Forces and potentials from energy bounds for ¹Ag, ³B₃u and ¹B₃u in He₂H₂⁴⁺ (75° rhombus, R = 1.5 bohr)

Two electrons move in the continuum around fixed nuclei: He(1), H(1), He(2) and H(2) go round a rhombus of side R, whose angle at He(1) is 75°, where R = 1.5. In atomic units Ĥ = h₁ + h₂ + 1/r₁₂, with h = −∇²/2 − 2/r_He(1) − 1/r_H(1) − 2/r_He(2) − 1/r_H(2). Energies omit the nuclear repulsion, 4·2/1.5 + 1/1.826 + 4/2.38 ≈ 7.562. The point group is D2h, with He(1) at (1.19, 0, 0), H(1) at (0, 0.91, 0), He(2) at (−1.19, 0, 0) and H(2) at (0, −0.91, 0). In each of the sectors ¹Ag (totally symmetric), ³B₃u (transforming like x) and ¹B₃u, the levels are E₀ ≤ E₁ ≤ …, with each multiplet counted once. What does an enclosure of E₀ prove about the exact state?

Bounds are rounded outwards (lower ones and ρ down, upper ones up), and the factor 2λ + 2c − s is rounded up. Relative widths come from the printed numbers.

Certified lower bounds on the levels of h include −4.507 (1ag), −4.050 (1b₃u), −2.762 (2ag) and −1.704 (2b₃u). Their sums bound the levels of Ĥ, as the repulsion is positive. Bazley's projection, 1/r₁₂ ≥ (Q r₁₂ Q)⁻¹ with Q spanned by the pairs of 39 orbitals, restores part of it:

sector | some low configurations without repulsion | Bazley's E₀ ≥ | Bazley's E₁ ≥
¹Ag | (1ag)² −9.014, (1b₃u)² −8.100, 1ag 2ag −7.269 | −8.294 | −7.297
³B₃u | 1ag 1b₃u −8.557, 1b₃u 2ag −6.812, 1ag 2b₃u −6.211 | −8.061 | −6.261
¹B₃u | 1ag 1b₃u −8.557, 1b₃u 2ag −6.812, 1ag 2b₃u −6.211 | −7.546 | −6.016

A normalized ψ of K correlated Gaussians has λ = ⟨Ĥ⟩ and r = (Ĥ − λ)ψ. Even with half its kinetic energy, h is certified to stay above −7. So with T the electrons' kinetic energy and any s > 0, Ĥ + c ≥ (T + s)/2 for c = 14 + s/2. Given ρ ≤ E₁ and μ ≥ ⟨r|(Ĥ + c)⁻¹|r⟩, the weighted Temple inequality bounds λ − E₀ by ε = μ(ρ + c)/(ρ − λ). Where Bazley's bound on E₀ is closer, ε is the distance to that. The part χ of ψ orthogonal to the exact state lies above ρ and has ⟨χ|Ĥ − E₀|χ⟩ ≤ ε, so ‖χ‖² ≤ b = ε/(ρ − λ) and ⟨χ|T|χ⟩ ≤ τ = 2ε + (2λ + 2c − s)b. By hydrogen's inequality ⟨χ|1/r|χ⟩ ≤ ‖χ‖‖∇χ‖, its 1/r₁₂ is at most √(bτ), and its Σ1/r over both electrons twice that. For an operator A ≥ 0, √⟨A⟩ obeys the triangle inequality, so the exact mean lies between the two values (√⟨ψ|A|ψ⟩ ± √⟨χ|A|χ⟩)², once the larger is divided by 1 − b. Each step is rounded outwards, with μ covering the rounding of λ, and each ± has one more unit in its last digit for the rounding of the root before it.

¹Ag has ρ = −7.297, s = 2 and c = 15. Some smaller bases give:

K | λ | μ | ε | b | τ | √(T in ψ) ± √τ | exact T
16 | −8.2699 | 0.00850 | 0.0241 | 0.0248 | 0.333 | 1.799 ± 0.579 | [1.4, 5.8]
32 | −8.27284 | 0.00124 | 0.00979 | 0.0101 | 0.136 | 1.800 ± 0.370 | [2.0, 4.8]
64 | −8.27327 | 0.000131 | 0.00104 | 0.00107 | 0.0144 | 1.800 ± 0.121 | [2.81, 3.70]

At K = 128 (51 s), λ = −8.2733189 and μ = 1.23×10⁻⁵. Rounding up, ε = 0.0000971, b = 0.0000971/0.9763189 = 9.95×10⁻⁵, τ = 2·0.0000971 + 11.46·9.95×10⁻⁵ = 0.00134 and √(bτ) = 0.000366.

A | mean in ψ | its root ± √(bound in χ) | exact mean | relative width
T | 3.23923 | 1.7998 ± 0.0368 | [3.10, 3.38] | 8.6%
1/r₁₂ | 0.63321 | 0.7957 ± 0.0193 | [0.602, 0.665] | 9.9%
Σ1/r_He(1) | 2.22848 | 1.4928 ± 0.0272 | [2.14, 2.32] | 8.1%
Σ1/r_H(1) | 1.61592 | 1.2712 ± 0.0272 | [1.54, 1.69] | 9.3%

³B₃u has ρ = −6.261, s = 2 and c = 15. Some smaller bases give:

K | λ | μ | ε | b | τ | √(T in ψ) ± √τ | exact T
16 | −8.0524 | 0.00325 | 0.0086 | 0.00481 | 0.0745 | 2.023 ± 0.274 | [3.0, 5.4]
32 | −8.05363 | 0.000463 | 0.00226 | 0.00127 | 0.0197 | 2.023 ± 0.142 | [3.5, 4.7]
64 | −8.053783 | 4.19×10⁻⁵ | 0.000205 | 0.000115 | 0.00178 | 2.0230 ± 0.0423 | [3.92, 4.27]

At K = 128 (52 s), λ = −8.0537966 and μ = 4.36×10⁻⁶. Rounding up, ε = 0.0000213, b = 0.0000213/1.7927966 = 1.19×10⁻⁵, τ = 2·0.0000213 + 11.90·1.19×10⁻⁵ = 0.000185 and √(bτ) = 4.70×10⁻⁵.

A | mean in ψ | its root ± √(bound in χ) | exact mean | relative width
T | 4.09252 | 2.0230 ± 0.0138 | [4.03, 4.15] | 2.9%
1/r₁₂ | 0.486449 | 0.69746 ± 0.00687 | [0.476, 0.497] | 4.3%
Σ1/r_He(1) | 2.419773 | 1.55556 ± 0.00971 | [2.389, 2.451] | 2.6%
Σ1/r_H(1) | 1.476839 | 1.21525 ± 0.00971 | [1.453, 1.501] | 3.3%

¹B₃u has ρ = −6.016, s = 5 and c = 16.5. Some smaller bases give:

K | λ | μ | ε | b | τ | √(T in ψ) ± √τ | exact T
16 | −7.4803 | 0.00688 | 0.0493 | 0.0337 | 0.539 | 1.846 ± 0.736 | [1.2, 6.9]
32 | −7.48312 | 0.00114 | 0.00815 | 0.00556 | 0.0889 | 1.847 ± 0.300 | [2.3, 4.7]
64 | −7.483587 | 0.000109 | 0.000779 | 0.000531 | 0.00849 | 1.8470 ± 0.0923 | [3.07, 3.77]

At K = 128 (52 s), λ = −7.4836277 and μ = 1.27×10⁻⁵. Rounding up, ε = 0.0000908, b = 0.0000908/1.4676277 = 6.19×10⁻⁵, τ = 2·0.0000908 + 13.04·6.19×10⁻⁵ = 0.000989 and √(bτ) = 0.000248.

A | mean in ψ | its root ± √(bound in χ) | exact mean | relative width
T | 3.41153 | 1.8470 ± 0.0316 | [3.29, 3.53] | 7.0%
1/r₁₂ | 0.94958 | 0.9745 ± 0.0159 | [0.918, 0.981] | 6.6%
Σ1/r_He(1) | 2.17779 | 1.4757 ± 0.0224 | [2.11, 2.25] | 6.4%
Σ1/r_H(1) | 1.56678 | 1.2517 ± 0.0224 | [1.51, 1.63] | 7.7%

The total energy E is E₀ ∈ [λ − ε, λ] plus the centres' own [7.5615, 7.5616]. The virial theorem gives the force on a uniform stretch, −R dE/dR = E + ⟨T⟩:

state | E | E + ⟨T⟩ | dE/dR | the frame tends to
¹Ag | [−0.7120, −0.7117] | [2.3880, 2.6683] | [−1.78, −1.59] | expand
³B₃u | [−0.4924, −0.4921] | [3.5376, 3.6579] | [−2.439, −2.358] | expand
¹B₃u | [0.0777, 0.0780] | [3.3677, 3.6080] | [−2.41, −2.24] | expand

The exact means are ordered (with overlapping ones in braces) as follows.
T: {¹Ag, ¹B₃u} < ³B₃u
1/r₁₂: ³B₃u < ¹Ag < ¹B₃u
Σ1/r_He(1): {¹B₃u, ¹Ag} < ³B₃u
Σ1/r_H(1): ³B₃u < {¹B₃u, ¹Ag}